Band minimum with Rashba spin–orbit coupling and a Zeeman term, in a hexagonal lattice with plane group p6mm

A spin-½ particle in the infinite plane has H = p² + 0.8 p₁σy − 0.8 p₂σx + 0.2 σz + V, where p₁ and p₂ are the components of −i∇ along ∇x and across it (on the side of ∇y), and

V = 0.5 C₁ + 0.6 C₂ − 0.2 C₃
C₁ = cos x + cos y + cos(x − y)
C₂ = cos(2x − y) + cos(x − 2y) + cos(x + y)
C₃ = cos(3x − 2y) + cos(3x − y) + cos(2x − 3y) + cos(2x + y) + cos(x − 3y) + cos(x + 2y)

The coordinates are the phases bᵢ·r of the cell's reciprocal basis, so ∇² = ∂x² + ∂x∂y + ∂y², with energies in units of ħ²b₁²/2m. Reciprocal vectors G = (h, j) have integer entries, and |G|² = h² + hj + j². Bound its least energy E₁ over all Bloch vectors.

Bounds are rounded outwards (lower ones down, upper ones up), and squared distances are rounded up. Percentages come from the printed numbers.

Term by term V ≥ −(0.5×3 + 0.6×3 + 0.2×6) = −4.5, and subdividing the cell proves V ≥ v = −1.13. First bound E₀, the least energy of p² + V, whose eigenfunction is positive and so fully symmetric.

function | t = p² | mean square
f₁ = 1 | 0 | 1
f₂ = cos x + cos y + cos(x − y) | 1 | 3/2
f₃ = cos(2x − y) + cos(x − 2y) + cos(x + y) | 3 | 3/2
f₄ = cos 2x + cos 2y + cos(2x − 2y) | 4 | 3/2
f₅ = cos(3x − 2y) + cos(3x − y) + cos(2x − 3y) + cos(2x + y) + cos(x − 3y) + cos(x + 2y) | 7 | 3
f₆ = cos 3x + cos 3y + cos(3x − 3y) | 9 | 3/2
f₇ = cos(4x − 2y) + cos(2x − 4y) + cos(2x + 2y) | 12 | 3/2
f₈ = cos(4x − 3y) + cos(4x − y) + cos(3x − 4y) + cos(3x + y) + cos(x − 4y) + cos(x + 3y) | 13 | 3

C₁f₁ = f₂
C₂f₁ = f₃
C₃f₁ = f₅
Vf₁ = 0.5 f₂ + 0.6 f₃ − 0.2 f₅
C₁f₂ = (3/2) f₁ + f₂ + f₃ + (1/2) f₄
C₂f₂ = f₂ + f₄ + (1/2) f₅
C₃f₂ = f₃ + f₄ + (1/2) f₅ + f₆ + f₇ + (1/2) f₈
Vf₂ = 0.75 f₁ + 1.1 f₂ + 0.3 f₃ + 0.65 f₄ + 0.2 f₅ − 0.2 f₆ − 0.2 f₇ − 0.1 f₈

Orthogonal to f₁ and f₂, p² + V ≥ t + v ≥ 3 − 1.13 = 1.87. So E = −0.382 is a lower bound if the Schur complement of p² + V − E on f₁ and f₂ is nonnegative. Each other function lowers that by at most the product of its couplings over t + v − E, which leaves [[a, b], [b, c]], with
a = 0.382 − 0.54/2.252 − 0.12/6.252 ≥ 0.123
c = 3.723 − 0.135/2.252 − 0.63375/3.252 − 0.12/6.252 − 0.06/8.252 − 0.06/11.252 − 0.03/12.252 ≥ 3.4339
|b| = |0.75 − 0.27/2.252 + 0.12/6.252| ≤ 0.6494
As a > 0 and ac ≥ b², E₀ ≥ −0.382. From above, f₁ + u f₂ has energy (1.5 u + 3.15 u²)/(1 + 1.5 u²), and u = −0.22 gives E₀ ≤ −0.165. More functions give −0.3024 ≤ E₀ ≤ −0.3023.

Without V the least energy is min [p² − √(0.64 p² + 0.04)] = −0.2225, so E₁ ≥ −1.353. Multiplying the minimizing spinor plane wave by that eigenfunction gives E₁ ≤ E₀ − 0.2225 ≤ −0.524. Completing squares, H = (p₁ + 0.4σy)² + (p₂ − 0.4σx)² − 0.32 + 0.2σz + V. A gauge field, even a matrix one, can't bring the kinetic energy below that of the spinor's modulus, so this diamagnetic inequality gives E₁ ≥ E₀ − 0.32 − 0.2 ≥ −0.823. Or give a share s of p² to the spin terms and the rest to V, and add the two parts' least energies. These rows include the best of s = 0.1, 0.2, …, 0.9:

s | spin part ≥ | lattice part ≥ | E₁ ≥
0.4 | −0.425 | −0.393 | −0.818
0.6 | −0.305 | −0.468 | −0.773
0.8 | −0.250 | −0.592 | −0.842

V's symmetries, with the spin turned to match and time reversed for each reflection, leave 1/12 of the zone, a triangle with corners Γ = (0, 0), M = (1/2, 0) and K = (1/3, 1/3). Keep 218 spinor waves, and use H ≥ p² − 0.8 |p| − 1.33 on the rest, with |p| ≥ |G| − max |k|, in a Schur complement at energy 0.4, to get a lower matrix. Cut the domain into cells, and let μ be the lower matrix's least eigenvalue at k, which is at most the lowest band there. For any point c, μ − |k − c|² is concave in k, so its least value at the corners bounds the whole cell. With rounded entries, eight triangles give E₁ ≥ −0.578:

corners | μ there | c | squared distance to c | least difference
Γ, (1/4, 0), (1/6, 1/6) | −0.545, −0.560, −0.562 | (0.11, 0.09) | 0.031, 0.016, 0.014 | −0.576
(1/6, 1/6), (1/3, 1/12), (1/4, 1/4) | −0.562, −0.562, −0.563 | (0.25, 0.17) | 0.008, 0.008, 0.007 | −0.570
(1/4, 0), (1/3, 1/12), (1/6, 1/6) | −0.560, −0.562, −0.562 | (0.25, 0.09) | 0.009, 0.007, 0.007 | −0.569
(1/4, 0), M, (1/3, 1/12) | −0.560, −0.555, −0.562 | (0.36, 0) | 0.013, 0.020, 0.006 | −0.575
(1/4, 1/4), (1/3, 1/12), (1/3, 5/24) | −0.563, −0.562, −0.561 | (0.29, 0.17) | 0.005, 0.006, 0.006 | −0.568
(1/4, 1/4), (1/3, 5/24), K | −0.563, −0.561, −0.561 | (0.29, 0.29) | 0.005, 0.006, 0.006 | −0.568
(1/3, 1/12), (5/12, 1/6), K | −0.562, −0.559, −0.561 | (0.33, 0.21) | 0.016, 0.006, 0.016 | −0.578
(1/3, 1/12), M, (5/12, 1/6) | −0.562, −0.555, −0.559 | (0.39, 0.1) | 0.005, 0.012, 0.007 | −0.567

Ritz's value at about (0.211, 0.211), found by the bisection below, gives E₁ ≤ −0.563154. The slack is the distance to the best upper bound, as a share of E₀ − E₁ ≈ 0.261. Now bisect the worst cell repeatedly, each half keeping its parent's bound if that is better. Here the corner values and distances aren't rounded.

method | E₁ ≥ | slack | time
diamagnetic | −0.823 | 99.6% | –
sharing, s = 0.6 | −0.773 | 80% | –
one triangle | −0.637 | 28% | 66 ms
eight triangles | −0.577 | 5.3% | 0.7 s
30 triangles | −0.5651 | 0.75% | 2.2 s
120 triangles | −0.563158 | 0.0015% | 8.2 s

So −0.563158 ≤ E₁ ≤ −0.563154. At Γ the band is at least −0.545, so the minimum isn't there. The spin terms gain between 1.17 and 1.18 times what they do without V. At other couplings:

spin–orbit terms times | E₀ − E₁ | without V | a near-best k
0.5 | [0.209, 0.210] | 0.200 | (0, 0)
1 | [0.260, 0.261] | 0.223 | (0.21, 0.21)
1.5 | [0.485, 0.486] | 0.388 | (0.33, 0.33)